Barta's bound for the Heisenberg model on a 12-site fragment of the body-centred cubic lattice

For 12 spins 1/2, H = Σ Sᵢ·Sⱼ over 18 bonds: 1–3, 1–4, 1–5, 2–3, 2–5, 2–6, 3–8, 3–9, 4–7, 4–8, 5–8, 5–9, 6–9, 6–10, 7–11, 8–11, 9–12, 10–12. Bound the lowest energy E with total Sᶻ = 0, and the step from E to the lowest energy with Sᶻ = 1.

Bounds are rounded outwards (lower ones down, upper ones up) unless marked “about”. Errors and the step's range come from the printed bounds.

Rotating the sublattice {1,2,7,8,9,10} by π about z (Marshall) makes every exchange element −1/2, so E ≥ min Hψ/ψ for any ψ > 0 on the 924 configurations with 6 spins down. By Lieb–Mattis the ground state has spin (6 − 6)/2 = 0, so E is its energy. If a counts antiparallel bonds, ψ = 1 has Hψ/ψ = 4.5 − a. As a is at most 18 and averages 18×2×6×6/(12×11) = 108/11, −13.5 ≤ E ≤ −5.318.

Take ψ = tᵃ with t = 1.27. Exchanging an antiparallel bond's spins adds −½t^(the change in a) to the diagonal energy. The worst configuration at each a:
a | configurations | down spins of the worst | Hψ/ψ
18 | 2 | {1,2,7,8,9,10} | −4.5 − ½(2t⁻² + 2t⁻³ + 4t⁻⁴ + 6t⁻⁵ + 4t⁻⁶) ≥ −7.762
16 | 4 | {3,4,5,6,10,11} | −3.5 − ½(t² + t⁻¹ + 2t⁻² + t⁻³ + 4t⁻⁴ + 5t⁻⁵ + 2t⁻⁶) ≥ −7.329
15 | 8 | {1,2,4,9,10,11} | −3 − ½(t + 1 + 3t⁻¹ + 2t⁻² + 3t⁻³ + 4t⁻⁴ + t⁻⁵) ≥ −7.589
14 | 22 | {2,3,4,9,10,11} | −2.5 − ½(2t + 2 + 6t⁻² + 4t⁻³) ≥ −7.607
13 | 36 | {1,3,7,8,9,10} | −2 − ½(t⁵ + 3t⁻¹ + 7t⁻² + 2t⁻³) ≥ −7.492
12 | 92 | {3,5,7,8,9,10} | −1.5 − ½(6t + 2 + 2t⁻¹ + 2t⁻²) ≥ −7.718
11 | 140 | {2,3,5,7,8,10} | −1 − ½(3t² + 3t + 2 + 2t⁻¹ + t⁻²) ≥ −7.422
10 | 194 | {1,2,4,6,10,11} | −0.5 − ½(t⁵ + t² + 5t + 1 + t⁻¹ + t⁻²) ≥ −7.338
9 | 208 | {1,3,4,6,7,9} | −½(2t³ + 4t² + 2t + 1) ≥ −7.045
8 | 136 | {1,2,4,6,7,10} | 0.5 − ½(2t⁵ + 2t² + 4t) ≥ −6.957
7 | 52 | {2,3,5,8,9,11} | 1 − ½(t⁵ + 2t³ + 3t² + t) ≥ −5.755
6 | 22 | {1,2,3,5,8,11} | 1.5 − ½(3t⁴ + t³ + 2t²) ≥ −5.040
5 | 4 | {1…5,8} | 2 − ½(4t⁴ + t³) ≥ −4.228
4 | 4 | {1,3,4,7,8,11} | 2.5 − ½(2t⁴ + 2t³) ≥ −2.150
So E ≥ −7.762. Raising t worsens the row a = 12, and lowering it a = 18. Numerically, those values of a hold 15% and 18% of the true state's weight.

For comparison, H is the sum of the stars of 2, 3 and 4 bonds around {1,2,7,8,9,10}, with the minima −(2 + 2)/4, −(3 + 2)/4 and −(4 + 2)/4, so E ≥ −2×1 − 2×1.25 − 2×1.5 = −7.5.

The eigenvector certifies −7.05386 ≤ E ≤ −7.05385. Barta's and Rayleigh's bounds, each optimized, with parameters counted after symmetry and errors relative to that upper end:
  tᵃ (1 parameter): −7.723 (9.5%) and −6.714 (4.8%)
  a factor per bond (7 parameters): −7.449 (5.6%) and −6.875 (2.5%)
  + pairs at distance 2 (17 parameters): −7.278 (3.2%) and −7.022 (0.45%)
  + all pairs (25 parameters, 0.1 s): −7.203 (2.1%) and −7.0452 (0.12%)
Rayleigh's best t is about 1.380, and at its unrounded value Barta's bound is about −9.2.

With 5 spins down, such functions give [−6.686, −6.386]. So by them alone the singlet–triplet gap lies between −6.686 + 7.0452 = 0.3592 and −6.386 + 7.203 = 0.817. That sector's eigenvector certifies [−6.40830, −6.40829], and the two eigenvectors narrow the difference to [0.64555, 0.64557].